Combining N-representability conditions on a budget: 8 electrons in 7 orbitals of metaboric acid with its O1–B bond stretched to 2.80 Å

Metaboric acid (BHO₂, SMILES OB=O, with its heavy atoms numbered from the left), with its O1–B bond stretched from 1.30 to 2.80 Å. It lies in the xy plane. Bond lengths in Å: B–O3 1.20. We keep 8 electrons in 7 atom-centred combinations of RHF/6-31G* orbitals, and freeze the other 14. They are 1 = sp(B→O3), 2 = sp(O3→B), 3 = p(B), 4 = p(O3), 5 = pz(O1), 6 = p(O1→B), 7 = sp(B→O1).

H = Σ h_pq E_pq + ½ Σ (pq|rs)(E_pq E_rs − δ_qr E_ps), where E_pq = a_p†a_q + b_p†b_q, and a and b annihilate up and down electrons. Our bounds are for this finite model, defined by these rounded integrals, with h_pq = h_qp, (pq|rs) = (qp|rs) = (rs|pq) and all others zero. Repulsion integrals under 2 were replaced by their mean field. All energies are in millihartree.
h11 = −2592, h22 = −3885, h33 = −2456, h44 = −3175, h55 = −2811, h66 = −2854, h77 = −2531, h12 = −766, h13 = −1, h16 = 13, h17 = −64, h23 = 1, h26 = −1, h27 = 140, h34 = −147, h36 = 3, h37 = −6, h46 = −2, h47 = 1, h67 = 17
(11|11) = 552, (11|22) = 548, (11|33) = 477, (11|44) = 453, (11|55) = 164, (11|66) = 174, (11|77) = 404, (22|22) = 1107, (22|33) = 413, (22|44) = 831, (22|55) = 143, (22|66) = 152, (22|77) = 330, (33|33) = 508, (33|44) = 359, (33|55) = 182, (33|66) = 194, (33|77) = 456, (44|44) = 830, (44|55) = 132, (44|66) = 140, (44|77) = 282, (55|55) = 781, (55|66) = 694, (55|77) = 232, (66|66) = 765, (66|77) = 253, (77|77) = 558
(12|12) = 20, (13|13) = 68, (14|14) = 14, (17|17) = 16, (23|23) = 2, (24|24) = 117, (27|27) = 15, (34|34) = 8, (37|37) = 64, (47|47) = 2, (56|56) = 39, (67|67) = 4
(11|12) = 49, (11|16) = 7, (11|17) = 7, (11|26) = 2, (11|27) = −23, (11|34) = 15, (11|67) = −7, (22|12) = 29, (22|16) = 7, (22|17) = 9, (22|27) = −86, (22|34) = −3, (22|67) = −7, (33|12) = 25, (33|16) = 4, (33|17) = 7, (33|34) = 6, (33|37) = 2, (33|67) = −7, (44|12) = 12, (44|16) = 4, (44|17) = 14, (44|26) = −2, (44|27) = −57, (44|34) = −13, (44|67) = −6, (55|12) = −3, (55|17) = −17, (55|26) = −5, (55|27) = 14, (55|34) = −4, (55|37) = 3, (55|67) = −19, (66|12) = −3, (66|17) = −20, (66|26) = −5, (66|27) = 17, (66|34) = −4, (66|37) = 2, (66|67) = −20, (77|12) = 6, (77|17) = −32, (77|26) = 2, (77|27) = 29, (77|34) = −8, (77|67) = −4
(12|16) = 2, (12|27) = −5, (12|34) = 8, (13|14) = 21, (13|23) = 4, (13|24) = 29, (13|37) = 39, (13|47) = −5, (14|23) = 3, (14|24) = 16, (14|37) = 9, (17|27) = −8, (17|34) = 2, (23|37) = 2, (24|37) = 8, (24|46) = −3, (24|47) = −7, (27|34) = −2, (37|47) = −9

What is the best lower bound on the energy E of the lowest singlet that we can find, if the conditions that we add to P, Q and G may cost 2500 in all? The variational 2-RDM (two-electron reduced density matrix) lower bound, or bootstrap, is a semidefinite program. Its unknowns are the one- and two-body moments (expectation values), and it minimizes ⟨H⟩ under conditions that the true state meets. The moments that it finds, the minimizer, need not be those of any state. They can be taken real, and averaged over spin rotations and the changes of orbitals' signs that leave H unchanged. We start with the sum rules ⟨N⟩ = 8, ⟨E_pq N⟩ = 8⟨E_pq⟩ and ⟨S²⟩ = 0, and with ⟨O†O⟩ ≥ 0 for every O that removes two electrons (the P condition), adds two (Q) or moves one (G).

For orbital 1, say, α1 = a1†a1, β1 = b1†b1, α1′ = 1 − α1, n1 = E11, m1 = 2 − n1, q1 = n1 − 1, S1 is its spin, and z1 and s1 project on zero and single occupation. A configuration lists the number of electrons in each orbital. The upper bound comes from a trial state, here the lowest singlet eigenvector, at −15776.850. Its main configurations, with their weights rounded down, are 0211211 22.7%, 1102211 22.6%, 0202211 18.8%, 1111211 18.5%, 2002211 4.6%, 2011211 2.4%. Numbers are computed in floating point unless they are called proved. Proved bounds are rounded outwards. Unproved energies and gains can be off by 1 in their last digit, as we round them so that they add up. Working uses the printed numbers, an expectation value given without working uses the unrounded moments, and a 0 may be a small number rounded.

P, Q and G give −15782.467, which leaves a gap of 5.617. We show a few of the moments, rounded, in units of 10⁻⁴. We mostly pick ones that differ a lot from the trial state's, or that a test below depends on.
moment | meaning | trial state | minimizer
q4 | excess electrons in p(O3) | 4722 | 4586
s4 | p(O3) singly occupied | 4758 | 4939
S1·S6 | spin correlation of sp(B→O3) and p(O1→B) | 0 | 118
S2·S7 | spin correlation of sp(O3→B) and sp(B→O1) | 18 | 119
S3·S4 | spin correlation of p(B) and p(O3) | −3496 | −3608
S3·S7 | spin correlation of p(B) and sp(B→O1) | 406 | 555
E71 | an electron from sp(B→O3) to sp(B→O1) | 659 | 680
Against the trial state, the minimizer changes the terms of H that move no electrons by −6.97. Among the others, it saves most on moving an electron from sp(B→O3) to sp(B→O1) (−1.41), then a pair from p(B) to sp(B→O1) (−0.51).

Erdahl's T1 condition is ⟨O†O + OO†⟩ ≥ 0 for any sum O of products of three annihilators. The three-body terms cancel. T2 is like T1, but for products of a creator followed by two annihilators. The negative eigenvalues of the whole T1 matrix, over spin orbitals, add up to −1430 in those units, with most weight on products of the orbitals 367 (12%), 347 (10%), 346 (8%) and 467 (5%). Those of T2 add up to −6376, led by 7†67 (4%), 3†34 (3%), 4†67 (3%) and 6†67 (3%).

To find the numbered tests, we scan thousands of simple inequalities at the minimizer, and pick a few that it breaks, favouring short ones with a large estimated gain.

(1) This tests the spins and occupations of p(B), p(O3) and sp(B→O1) with the T2 operators u = E73a4, v = E74a3 and w = E64a4, writing (u,v) for ⟨u†v + vu†⟩.
(u,u) = ⟨½ + ½ q3q4 − ½ q3q7 − ½ q4q7 − 2 S3·S7⟩ = 5000 + ½(−5087) − ½(21) − ½(−32) − 2(555) = 1352
(v,v) = ⟨½ + ½ q3q4 − ½ q3q7 − ½ q4q7 − 2 S4·S7⟩ = 5000 + ½(−5087) − ½(21) − ½(−32) − 2(−578) = 3618
(w,w) = ⟨½ − ½ s4 − ½ q4q6⟩ = 5000 − ½(4939) − ½(105) = 2478
(u,v) = ⟨−¼ − ¼ q3q4 + ¼ q3q7 + ¼ q4q7 − S3·S4 + S3·S7 + S4·S7⟩ = −2500 − ¼(−5087) + ¼(21) + ¼(−32) − (−3608) + 555 + (−578) = 2354
(u,w) = ⟨½ E73E46⟩ = ½(−2021) = −1010.5
(v,w) = ⟨−½ E43E76 − ½ E73E46⟩ = −½(4516) − ½(−2021) = −1247.5
For O = 7u − 4v + w, (O,O) = 49(1352) + 16(3618) + 2478 − 56(2354) + 14(−1010.5) − 8(−1247.5) = −9377, which is impossible. The trial state gives 2804.

(2) W = 5 S3·S4 − 3 S3·S7 vanishes unless p(B) has an unpaired electron. If only orbital 4 has one too, W ≥ −15/4, and if only 7 has, W ≥ −¾. If both have, W is ½ in the quartet and −4 or 3 in the doublets. So W ≥ −4 s3.
⟨4 s3 + 5 S3·S4 − 3 S3·S7⟩ = 4(4867) + 5(−3608) − 3(555) = −237, which is impossible. The trial state gives 333. Mixing in 237/570 ≈ 42% of the trial state would repair it, so alone it can close at most that much of the gap.

(3) X = −q3 − q4, or 2 less the electrons in p(B) and p(O3), takes integer values, so X² ≥ X.
⟨X⟩ = ⟨−q3 − q4⟩ = −(−4637) − 4586 = 51
⟨X²⟩ = ⟨2 − s3 − s4 + 2 q3q4⟩ = 20000 − 4867 − 4939 + 2(−5087) = 20
⟨½X(X − 1)⟩ = ½(20) − ½(51) = −15.5, which is impossible. The trial state gives 11.3.

(4) This tests the spins and occupations of p(B), p(O3) and sp(B→O1) with the T2 operators u = a7†a3a4, v = b7†b3a4 and w = b3†a3b6.
(u,u) = ⟨α3α4α7′ + α3′α4′α7⟩ = ⟨¼ + ¼ q3q4 − ¼ q3q7 − ¼ q4q7 + ⅓ S3·S4 − ⅓ S3·S7 − ⅓ S4·S7⟩ = 2500 + ¼(−5087) − ¼(21) − ¼(−32) + ⅓(−3608) − ⅓(555) − ⅓(−578) = 36
(v,v) = ⟨β3α4β7′ + β3′α4′β7⟩ = ⟨¼ + ¼ q3q4 − ¼ q3q7 − ¼ q4q7 − ⅓ S3·S4 − ⅓ S3·S7 + ⅓ S4·S7⟩ = 2500 + ¼(−5087) − ¼(21) − ¼(−32) − ⅓(−3608) − ⅓(555) + ⅓(−578) = 2056
(w,w) = ⟨α3β3′β6 + α3′β3β6′⟩ = ⟨½ s3 − ⅔ S3·S6⟩ = ½(4867) − ⅔(−598) ≈ 2832
(u,v) = ⟨a3†b7†b3a7⟩ = ⟨−⅔ S3·S7⟩ = −⅔(555) = −370
(u,w) = ⟨a7†b6†b3a4⟩ = ⟨⅓ E63E74 + ⅙ E73E64⟩ = ⅓(171) + ⅙(112) ≈ 76
(v,w) = 0
For O = 20u + 4v − w, (O,O) = 400(36) + 16(2056) + 2832 + 160(−370) − 40(76) − 8(0) = −12112, which is impossible. The trial state gives 10710.

Braces limit O to some orbitals. Three sets in braces give the orbitals for each of O's three factors. Doublet or quartet limits O to that spin. We can ask that a few orbitals have a positive reduced density matrix, with only the electron numbers and spins that the other orbitals can complete. Its higher moments are new unknowns, shared with any other condition on those orbitals.
A condition's cost is its number of Lagrange multipliers: one for an equation or inequality, and r(r + 1)/2 for each spin block with r rows, which makes 3724 for P, Q and G. Its least eigenvalue is that of its matrix at the current minimizer, in the moments' units, with a row for each distinct product of operators. Its gain is the rise in the bound when we add it and solve again. A density matrix has a row for each allowed state. Higher moments are chosen to make the least eigenvalue as large as possible, even where kept conditions share them.
These are the candidates, each tried on its own. Some come from the tests. The others are of types drawn at random, with any orbitals picked from many choices for a large estimated gain, at this minimizer or at the one with another candidate added.
condition | cost | least eigenvalue | gain
(a) (2) alone | 1 | – | 0.176
(b) density matrix of {3,4} | 15 | −6.5 | 0.328
(c) quartet T2 on {3,4,6,7} | 300 | −83 | 0.723
(d) T2 on {3,4,7} | 423 | −73 | 0.679
(e) quartet T2 on {3,4,6,7}†{4,6,7}{1,3,6,7} | 666 | −87 | 0.882
(f) doublet T1 on {1,2,3}{1,3,4,7}{2,3,4,7} | 741 | −58 | 2.356
(g) T1 on {2,3}{1,3,7}{2,4,6,7} | 808 | −65 | 2.169
(h) doublet T2 on {1,2,4,6,7}†{3,4}{1,3,4} | 820 | −71 | 0.940

Do the gains add? We try some pairs.
conditions | cost | sum of their gains | gain together
(a) and (e) | 667 | 1.058 | 0.882
(a) and (g) | 809 | 2.345 | 2.169
(a) and (h) | 821 | 1.116 | 0.949
(b) and (c) | 315 | 1.051 | 0.835
(b) and (d) | 438 | 1.007 | 0.841
(b) and (g) | 823 | 2.497 | 2.469
(c) and (d) | 723 | 1.402 | 0.972
(c) and (g) | 1108 | 2.892 | 2.401
(d) and (f) | 1164 | 3.035 | 2.356
(d) and (g) | 1231 | 2.848 | 2.176
(e) and (g) | 1474 | 3.051 | 2.462
(e) and (h) | 1486 | 1.822 | 1.209
Of these pairs, (d) and (f) overlap most, by 0.679. No pair gains much more than its parts.

These are all the combinations that fit the budget and leave no room for another candidate.
conditions | cost | sum of their gains | gain together
(a), (b), (c), (d), (e) and (f) | 2146 | 5.144 | 2.609
(a), (b), (c), (d), (e) and (g) | 2213 | 4.957 | 2.584
(a), (b), (c), (d), (e) and (h) | 2225 | 3.728 | 1.257
(a), (b), (c), (d), (f) and (g) | 2288 | 6.431 | 3.455
(a), (b), (c), (d), (f) and (h) | 2300 | 5.202 | 2.552
(a), (b), (c), (d), (g) and (h) | 2367 | 5.015 | 2.713
(a), (b), (e), (f) and (g) | 2231 | 5.911 | 3.495
(a), (b), (e), (f) and (h) | 2243 | 4.682 | 2.620
(a), (b), (e), (g) and (h) | 2310 | 4.495 | 2.760
(a), (b), (f), (g) and (h) | 2385 | 5.969 | 3.454
We keep (a), (b), (e), (f) and (g). Adding up the separate gains would have chosen (a), (b), (c), (d), (f) and (g), and lost 0.040.

The gap is now 2.122. What is still wrong with the minimizer?
moment | meaning | trial state | minimizer
s4 | p(O3) singly occupied | 4758 | 4796
q3m5 | excess electrons in p(B) times holes in pz(O1) | −1 | 22
S1·S6 | spin correlation of sp(B→O3) and p(O1→B) | 0 | 40
S1·S7 | spin correlation of sp(B→O3) and sp(B→O1) | −21 | −54
E71 | an electron from sp(B→O3) to sp(B→O1) | 659 | 690
Against the trial state, the minimizer changes the terms of H that move no electrons by −2.23. Among the others, it saves most on moving an electron from sp(B→O3) to sp(B→O1) (−1.09).

The negative eigenvalues of T1 add up to −268, led by 124 (9%), 335 (8%), 127 (7%) and 123 (7%). Those of T2 add up to −1378, led by 6†67 (3%), 3†12 (3%), 3†34 (2%) and 4†35 (2%).

(5) X = m5 − q3 − q4, or 4 less the electrons in p(B), p(O3) and pz(O1), takes integer values, so X² ≥ X.
⟨X⟩ = ⟨m5 − q3 − q4⟩ = 46 − (−4705) − 4684 = 67
⟨X²⟩ = ⟨2 + m5 − s3 − s4 + 2 z5 + 2 q3q4 − 2 q3m5 − 2 q4m5⟩ = 20000 + 46 − 4776 − 4796 + 2(4) + 2(−5189) − 2(22) − 2(14) = 32
⟨½X(X − 1)⟩ = ½(32) − ½(67) = −17.5, which is impossible. The trial state gives 12.3.

T2′ extends T2 by letting each of its two squares add its own single annihilators, on any of the same orbitals, to O.
Leaving out each addition in turn would lose 0.000, 0.000, 0.080, 0.911 and 0.886. So the density matrix of {3,4}, for one, could now be dropped. For comparison, P, Q and G would leave 1.278 with all of T1 at a cost of 6958, or 0.152 with all of T2′ at a cost of 74781.

For the conditions that we kept, the Lagrange multipliers write H as a constant plus terms with nonnegative expectation values (a sum-of-squares certificate, too long to print). Rounding them and the trial state, checking in exact arithmetic and rounding the result outwards proves −15778.973 ≤ E ≤ −15776.850.
Evaluating the certificate in the trial state shows where the remaining gap is, rounded so as to add up: 0.062 in P, 0.214 in Q, 1.000 in G, 0.036 in quartet T2 on {3,4,6,7}†{4,6,7}{1,3,6,7}, 0.572 in doublet T1 on {1,2,3}{1,3,4,7}{2,3,4,7} and 0.238 in T1 on {2,3}{1,3,7}{2,4,6,7}. The other conditions have under 0.001 each.